A donor with 13 nuclei, in a field

An electron spin 1/2 has H = 50 Sᶻ + Σ A S·I (model values, MHz) with 1 × ⁷⁵As (I = 3/2, A = 12) and 12 × ²⁹Si (I = 1/2, A = 6). Bound the lowest energy E at M = Sᶻ + Σ Iᶻ = −6, 0 and 2.

Bounds are rounded outwards (lower ones down, upper ones up), and the pieces' minima and the coefficients in Hψ/ψ are rounded down. Gains and percentages come from the printed bounds.

A star of bonds has no sign problem, so by Perron–Frobenius each group's total spin K is maximal in the lowest state, K = (3/2, 6). Give each a piece A S·K + βSᶻ − μm, with m = Sᶻ + Kᶻ. These sum to H − μM if Σβ = 50 + μ, and then E ≥ μM + the sum of their minima. Their lower Breit–Rabi levels are −A/4 − μm − ½√(A²(K+½)² + 2Aβm + β²), or AK/2 ± β/2 − μm in the stretched states m = ±(K+½). With μ = 0, β = (35, 15) gives E ≥ −28.696 − 27.654 = −56.35 at every M.

Barta's bound is E ≥ min Hψ/ψ for any ψ > 0, with the off-diagonal elements made negative. View a group as 2K qubits with n up, and take ψ = Π zⁿ. To the diagonal energy, flip-flops add −Σ|A|z(2K − n)/2 with the electron up, and −Σ|A|n/(2z) with it down.

M = −6. The basis state Sᶻ = −1/2, Kᶻ = (1/2, −6) gives E ≤ −(50 + 12×1/2 − 6×6)/2 = −10. With μ = −4 the minima are:
  A = 12, β = 13, at m = −1: −3 − 4 − ½√(24² − 312 + 13²) ≥ −17.405
  A = 6, β = 33, at m = −11/2: −1.5 − 22 − ½√(39² − 2178 + 33²) ≥ −33.893
So E ≥ −17.405 − 33.893 + 24 = −27.298. With z = (0.85, 0.3), Hψ/ψ is at least:
  electron up, Σn = 1: −28.1 + 11.1n₁ + 3.9n₂, least at (0, 1): −24.2
  electron down, Σn = 2: 2 − 13.059n₁ − 13n₂, least at (2, 0): −24.118
So E ≥ −24.2 by Barta. Diagonalizing 5 states certifies [−22.5505, −22.5504], with ⟨Kᶻ⟩ ≈ (−0.70, −5.18).

M = 0. The basis state Sᶻ = −1/2, Kᶻ = (3/2, −1) gives E ≤ −(50 + 12×3/2 − 6×1)/2 = −31. With μ = −2.2 the minima are:
  A = 12, β = 10.8, at m = 1: −3 + 2.2 − ½√(24² + 259.2 + 10.8²) ≥ −16.226
  A = 6, β = 37, at m = −1/2: −1.5 − 1.1 − ½√(39² − 222 + 37²) ≥ −28.427
So E ≥ −16.226 − 28.427 = −44.653. With z = (2, 2), Hψ/ψ is at least:
  electron up, Σn = 7: −110 + 18n₁ + 9n₂, least at (0, 7): −47
  electron down, Σn = 8: 2 − 9n₁ − 4.5n₂, least at (3, 5): −47.5
So E ≥ −47.5 by Barta. Diagonalizing 8 states certifies [−40.9445, −40.9444], with ⟨Kᶻ⟩ ≈ (0.73, −0.39).

M = 2. The basis state Sᶻ = −1/2, Kᶻ = (3/2, 1) gives E ≤ −(50 + 12×3/2 + 6×1)/2 = −37. With μ = −2 the minima are:
  A = 12, β = 10, at m = 1: −3 + 2 − ½√(24² + 240 + 10²) ≥ −16.133
  A = 6, β = 38, at m = 1/2: −1.5 + 1 − ½√(39² + 228 + 38²) ≥ −28.754
So E ≥ −16.133 − 28.754 − 4 = −48.887. With z = (2.4, 3.6), Hψ/ψ is at least:
  electron up, Σn = 9: −174.8 + 20.4n₁ + 13.8n₂, least at (0, 9): −50.6
  electron down, Σn = 10: 2 − 8.5n₁ − 3.834n₂, least at (3, 7): −50.338
So E ≥ −50.6 by Barta. Diagonalizing 8 states certifies [−45.1813, −45.1812], with ⟨Kᶻ⟩ ≈ (0.99, 1.40).

Each bound's distance from the upper end of E's enclosure, relative to that end's gain below the basis state. The last two bounds optimize a log ψ that is quadratic in the n's:
M | gain | pieces | Barta | quadratic, lower | quadratic, upper
−6 | 12.5504 | 38% | 13% | −22.5505 (<0.01%) | −22.5504 (<0.01%)
0 | 9.9444 | 37% | 66% | −41.34 (4.0%) | −40.9408 (0.036%)
2 | 8.1812 | 45% | 66% | −45.57 (4.8%) | −45.1777 (0.043%)